Temple's bound for an excited level of Li₆H₂¹⁹⁺ as a piece of the diamond lattice

Nuclei 1–8, of charges 3, 3, 1, 3, 3, 1, 3, 3, are fixed at (0,0,2), (0,2,0), (1,1,1), (1,3,3), (2,0,0), (2,2,2), (3,1,3) and (3,3,1), in units of 1/√3. An electron in ℝ³, at distances r₁, …, r₈ from them, has H = −½Δ − 3/r₁ − 3/r₂ − 1/r₃ − 3/r₄ − 3/r₅ − 1/r₆ − 3/r₇ − 3/r₈ in atomic units. We enclose the lowest level E that transforms like xyz under D₃d, about the centroid, from a trial function's mean ⟨H⟩ and variance σ².

Bounds are rounded outwards (lower ones down, upper ones up), and gaps come from the printed numbers. Each basis's ⟨H⟩ and Eckart's numerator are rounded up, and ρ and Eckart's denominator down.

The point group D₃d makes the sites within {1,2,4,5,7,8} and {3,6} equivalent. The distances, which the sums use unrounded, are
site | to 1 | to 2 | to 3 | to 4 | to 5 | to 6 | to 7 | to 8 | others' charge/distance, summed
1 | 0 | 1.63 | 1 | 1.91 | 1.63 | 1.63 | 1.91 | 2.52 | 9.61
3 | 1 | 1 | 0 | 1.63 | 1 | 1 | 1.63 | 1.63 | 15.5

All trial functions below have E's symmetry. If ρ is at most the next level of that symmetry, then ⟨(H−E)(H−ρ)⟩ ≥ 0, so E ≥ ⟨H⟩ − σ²/(ρ − ⟨H⟩) once ⟨H⟩ < ρ. Birman–Schwinger with N Sturmian shells on each of the 8 sites and a bounded tail certifies these floors under the first three such levels:
N | lowest | second | third | time
2 | −37.6 | −27.0 | −25.8 | 50 ms
4 | −20.7 | −14.8 | −12.5 | 40 ms
6 | −16.1 | −12.4 | −9.84 | 60 ms
8 | −15.3 | −11.5 | −9.54 | 0.1 s
12 | −15.1 | −11.2 | −9.48 | 0.6 s
17 | −14.98 | −11.03 | −9.462 | 5.1 s
So take ρ = −11.1.

As a first trial function u, add up
−e^(−0.8rᵢ²) + 8e^(−4rᵢ²) + 7e^(−25rᵢ²) for i = 1,2,5, and its negative for i = 4,7,8;
10e^(−0.8rᵢ²) + 6e^(−4rᵢ²) for i = 3, and its negative for i = 6.
With T = −½Δ and V = T − H, normalized u has ⟨T⟩ = 3.87, ⟨V⟩ = 18.69, ‖Tu‖² = 54.0, 2⟨Tu,Vu⟩ = 220.2 and ⟨V²⟩ = 401.5. So ⟨H⟩ is in [−14.83, −14.82] and σ² = ‖Hu‖² − ⟨H⟩² ≈ 54.0 − 220.2 + 401.5 − 219.7, from unrounded integrals, is at most 15.7, which gives E ≥ −14.83 − 15.7/3.72 ≥ −19.1.

Now give each site Gaussians with exponents 0.08×2.5ʲ, j = 0–32 for s, 0–16 for p, 0–7 for d and 2–5 for f, and keep their combinations of that symmetry; the interval integrals take 48 s. Temple uses the Ritz vector, and Lehmann's bound is Temple's maximized over the basis, which grows in j or in angular momentum, whichever gives the smaller σ². The split is the percentage of σ² within 0.04 of a site, from 0.04 to 0.4, and beyond 0.4 (uncertified).
basis | size | ⟨H⟩ | σ² ≤ | split | Temple | Lehmann | its gap/(−E)
s, j≤4 | 10 | −14.63 | 14.1 | 37/53/10 | −18.7 | −16.2 | 11%
s, j≤7 | 16 | −14.913 | 10.9 | 83/15/2 | −17.78 | −15.68 | 5.1%
s, j≤11 | 24 | −14.922 | 2.59 | 80/12/8 | −15.60 | −15.34 | 2.8%
s, j≤16 | 34 | −14.922 | 0.750 | 33/40/27 | −15.12 | −15.09 | 1.1%
sp, j≤16 | 85 | −14.9467 | 0.261 | 85/6/9 | −15.015 | −15.002 | 0.37%
sp, j≤21 | 95 | −14.9467 | 0.0662 | 39/24/37 | −14.964 | −14.961 | 0.096%
spd, j≤21 | 127 | −14.94799 | 0.0250 | 90/3/7 | −14.9545 | −14.9541 | 0.041%
spd, j≤26 | 137 | −14.94799 | 0.00492 | 49/16/35 | −14.9493 | −14.9492 | 0.0081%
spdf, j≤26 | 161 | −14.948049 | 0.00248 | 91/3/6 | −14.94870 | −14.94868 | 0.0042%
spdf, j≤32 | 173 | −14.9480495 | 0.000380 | 41/17/42 | −14.948149 | −14.948141 | 0.00061%
In the last row Temple's bound is 0.000380/3.85 ≈ 9.9×10⁻⁵ under ⟨H⟩, and beats the Sturmian floor −14.98.

Raising the top exponent from 1.8×10⁹ to 4.3×10¹¹ divides σ² by 6.5 and lifts Temple's bound by 0.00055, while the unrounded ⟨H⟩ moves by less than 10⁻⁹. A missing cusp costs variance in proportion to (charge × ψ)² at the site. The best ψ has |ψ| = 0.98 at {1,2,4,5,7,8} and |ψ| = 0.58 at {3,6}, which, counting every site, predicts shares of 99% and 1%; within 0.04 of the sites, the row spdf, j≤26 has 99% and 1%. In the row s, j≤7, Lehmann's vector cuts Temple's error, measured from −14.9480495, 3.9-fold although only 65% of it is the wanted state; 34% is the last row's second Ritz state, at −11.0.

Leaving out some of the 173 functions moves the two unrounded bounds as follows:
left out | ⟨H⟩ rises by | Lehmann falls by
j>11 | 4.1×10⁻⁵ | 0.15
exponents up to 0.2 | 1.7×10⁻⁷ | 1.2×10⁻⁶
p | 0.0052 | 0.029
d | 0.00024 | 0.0021
f | 5.3×10⁻⁵ | 0.00043
those on {1,2,4,5,7,8} | 0.54 | 0.40
those on {3,6} | 0.015 | 0.029

The second level's floor from N = 2, −27.0, is under E itself and can't serve as ρ. With ρ = −14.8 from N = 4, Temple's last gap would be 0.0026 in place of 9.9×10⁻⁵. Lehmann's method with two levels under ρ = −9.47 gives E ≥ −14.948114. Its floor for the second level of this symmetry, with the second Ritz value, puts that level in [−10.98138, −10.98070], which is [3.96666, 3.96742] above E. By Eckart's inequality, at most (⟨H⟩ − E)/(ρ − E) ≤ 6.5×10⁻⁵/3.84 ≤ 1.7×10⁻⁵ of the last Ritz vector's squared norm lies outside the true state. Altogether −14.948114 ≤ E ≤ −14.9480495.